Local energies for atoms coupled to cavities on a graph of seven sites and 14 bonds

The bonds ⟨ij⟩ are 1–2, 2–3, 2–4, 2–5, 2–6, 2–7, 3–4, 3–6, 3–7, 4–5, 4–7, 5–6, 5–7, 6–7. N bosonic excitations hop by −Σ t(bᵢ†bⱼ + bⱼ†bᵢ). On site 1 a two-level atom holds at most one, at energy δ, and elsewhere a cavity holds any number, at energy 0. Enclose the lowest eigenvalue E₀ for
  (a) N = 2; t = 1; δ = −4
  (b) N = 2; t = 1; δ = −6

Bounds are rounded outwards (lower ones down, upper ones up). Percentages come from the rounded numbers as printed.

(a) Use the symmetric wavefunction ψ of the N positions, labelled by the sites' occupations. A hop from a site with n bosons then carries a factor n. No off-diagonal element is positive, so by Perron–Frobenius some ground state is nonnegative and has every symmetry. Up to the site permutations (3 4 5 6) and (3 5), the amplitudes (with their weights) are ψ₁ on 1100000 (2), ψ₂ on 1010000 (8), ψ₃ on 1000001 (2), ψ₄ on 0200000 (1), ψ₅ on 0110000 (8), ψ₆ on 0100001 (2), ψ₇ on 0020000 (4), ψ₈ on 0011000 (8), ψ₉ on 0010100 (4), ψ₁₀ on 0010001 (8), ψ₁₁ on 0000002 (1). The weight w counts the configurations that share an amplitude, times N!/Π nᵢ!. H is symmetric for the squared norm Σ wψ², and ⟨H⟩ = Σ wψ(Hψ)/Σ wψ². On the amplitudes, H acts as
  (Hψ)₁ = −4ψ₁ − 4ψ₂ − ψ₃ − ψ₄
  (Hψ)₂ = −ψ₁ − 6ψ₂ − ψ₃ − ψ₅
  (Hψ)₃ = −ψ₁ − 4ψ₂ − 4ψ₃ − ψ₆
  (Hψ)₄ = −2ψ₁ − 8ψ₅ − 2ψ₆
  (Hψ)₅ = −ψ₂ − ψ₄ − 2ψ₅ − ψ₆ − ψ₇ − 2ψ₈ − ψ₉ − ψ₁₀
  (Hψ)₆ = −ψ₃ − ψ₄ − 4ψ₅ − 4ψ₁₀ − ψ₁₁
  (Hψ)₇ = −2ψ₅ − 4ψ₈ − 2ψ₁₀
  (Hψ)₈ = −2ψ₅ − 2ψ₇ − 2ψ₉ − 2ψ₁₀
  (Hψ)₉ = −2ψ₅ − 4ψ₈ − 2ψ₁₀
  (Hψ)₁₀ = −ψ₅ − ψ₆ − ψ₇ − 2ψ₈ − ψ₉ − 2ψ₁₀ − ψ₁₁
  (Hψ)₁₁ = −2ψ₆ − 8ψ₁₀
The row sums are −10, −9, −10, −12, −10, −11, −8, −8, −8, −9, −10, so E₀ ≥ −12 (Gershgorin).

For any positive ψ, the lowest level is a weighted average of the entry-by-entry ratios Hψ/ψ, as the overlap of ψ with that nonnegative ground state shows. So the least ratio is a lower bound (Barta), while ⟨H⟩ is an upper bound. ψ = (5, 4, 5, 6, 4, 5, 3, 3, 3, 4, 5) gives Hψ = (−47, −38, −46, −52, −39, −48, −28, −28, −28, −34, −42), with ratios of about −9.4, −9.5, −9.2, −8.67, −9.75, −9.6, −9.33, −9.33, −9.33, −8.5, −8.4. The least gives E₀ ≥ −39/4 = −9.75, and ⟨H⟩ = (−470 − 1216 − 460 − 312 − 1248 − 480 − 336 − 672 − 336 − 1088 − 210)/(50 + 128 + 50 + 36 + 128 + 50 + 36 + 72 + 36 + 128 + 25) = −6828/739 ≤ −9.2395.

ψ = (17, 14, 17, 19, 13, 16, 9, 9, 9, 11, 13) gives Hψ = (−160, −131, −157, −170, −122, −145, −84, −84, −84, −100, −120), with ratios of about −9.41, −9.36, −9.24, −8.95, −9.38, −9.06, −9.33, −9.33, −9.33, −9.09, −9.23. The least gives E₀ ≥ −160/17 ≥ −9.4118, and ⟨H⟩ = (−5440 − 14672 − 5338 − 3230 − 12688 − 4640 − 3024 − 6048 − 3024 − 8800 − 1560)/(578 + 1568 + 578 + 361 + 1352 + 512 + 324 + 648 + 324 + 968 + 169) ≤ −9.2744.

Hence −9.4118 ≤ E₀ ≤ −9.2744, a gap of 2.6% of the trial energy's depth below the best unsymmetrized configuration (at −4). Numerically (uncertified) E₀ ≈ −9.2782, so the lower bound has 97% of the slack.

(b) Now
  (Hψ)₁ = −6ψ₁ − 4ψ₂ − ψ₃ − ψ₄
  (Hψ)₂ = −ψ₁ − 8ψ₂ − ψ₃ − ψ₅
  (Hψ)₃ = −ψ₁ − 4ψ₂ − 6ψ₃ − ψ₆
  (Hψ)₄ = −2ψ₁ − 8ψ₅ − 2ψ₆
  (Hψ)₅ = −ψ₂ − ψ₄ − 2ψ₅ − ψ₆ − ψ₇ − 2ψ₈ − ψ₉ − ψ₁₀
  (Hψ)₆ = −ψ₃ − ψ₄ − 4ψ₅ − 4ψ₁₀ − ψ₁₁
  (Hψ)₇ = −2ψ₅ − 4ψ₈ − 2ψ₁₀
  (Hψ)₈ = −2ψ₅ − 2ψ₇ − 2ψ₉ − 2ψ₁₀
  (Hψ)₉ = −2ψ₅ − 4ψ₈ − 2ψ₁₀
  (Hψ)₁₀ = −ψ₅ − ψ₆ − ψ₇ − 2ψ₈ − ψ₉ − 2ψ₁₀ − ψ₁₁
  (Hψ)₁₁ = −2ψ₆ − 8ψ₁₀
The row sums are −12, −11, −12, −12, −10, −11, −8, −8, −8, −9, −10, so E₀ ≥ −12.

ψ = (6, 5, 6, 4, 3, 3, 2, 2, 2, 2, 2) gives Hψ = (−66, −55, −65, −42, −28, −32, −18, −18, −18, −20, −22), with ratios of about −11, −11, −10.83, −10.5, −9.33, −10.67, −9, −9, −9, −10, −11. The least gives E₀ ≥ −11, and ⟨H⟩ = (−792 − 2200 − 780 − 168 − 672 − 192 − 144 − 288 − 144 − 320 − 44)/(72 + 200 + 72 + 16 + 72 + 18 + 16 + 32 + 16 + 32 + 4) = −2872/275 ≤ −10.4436.

ψ = (20, 16, 19, 10, 6, 7, 3, 3, 3, 4, 5) gives Hψ = (−213, −173, −205, −102, −61, −74, −32, −32, −32, −38, −46), with ratios of about −10.65, −10.81, −10.79, −10.2, −10.17, −10.57, −10.67, −10.67, −10.67, −9.5, −9.2. The least gives E₀ ≥ −173/16 = −10.8125, and ⟨H⟩ = (−8520 − 22144 − 7790 − 1020 − 2928 − 1036 − 384 − 768 − 384 − 1216 − 230)/(800 + 2048 + 722 + 100 + 288 + 98 + 36 + 72 + 36 + 128 + 25) ≤ −10.6639.

Hence −10.8125 ≤ E₀ ≤ −10.6639, a gap of 3.2% of the trial energy's depth below the best unsymmetrized configuration (at −6). Numerically E₀ ≈ −10.6914, so the lower bound has 81% of the slack.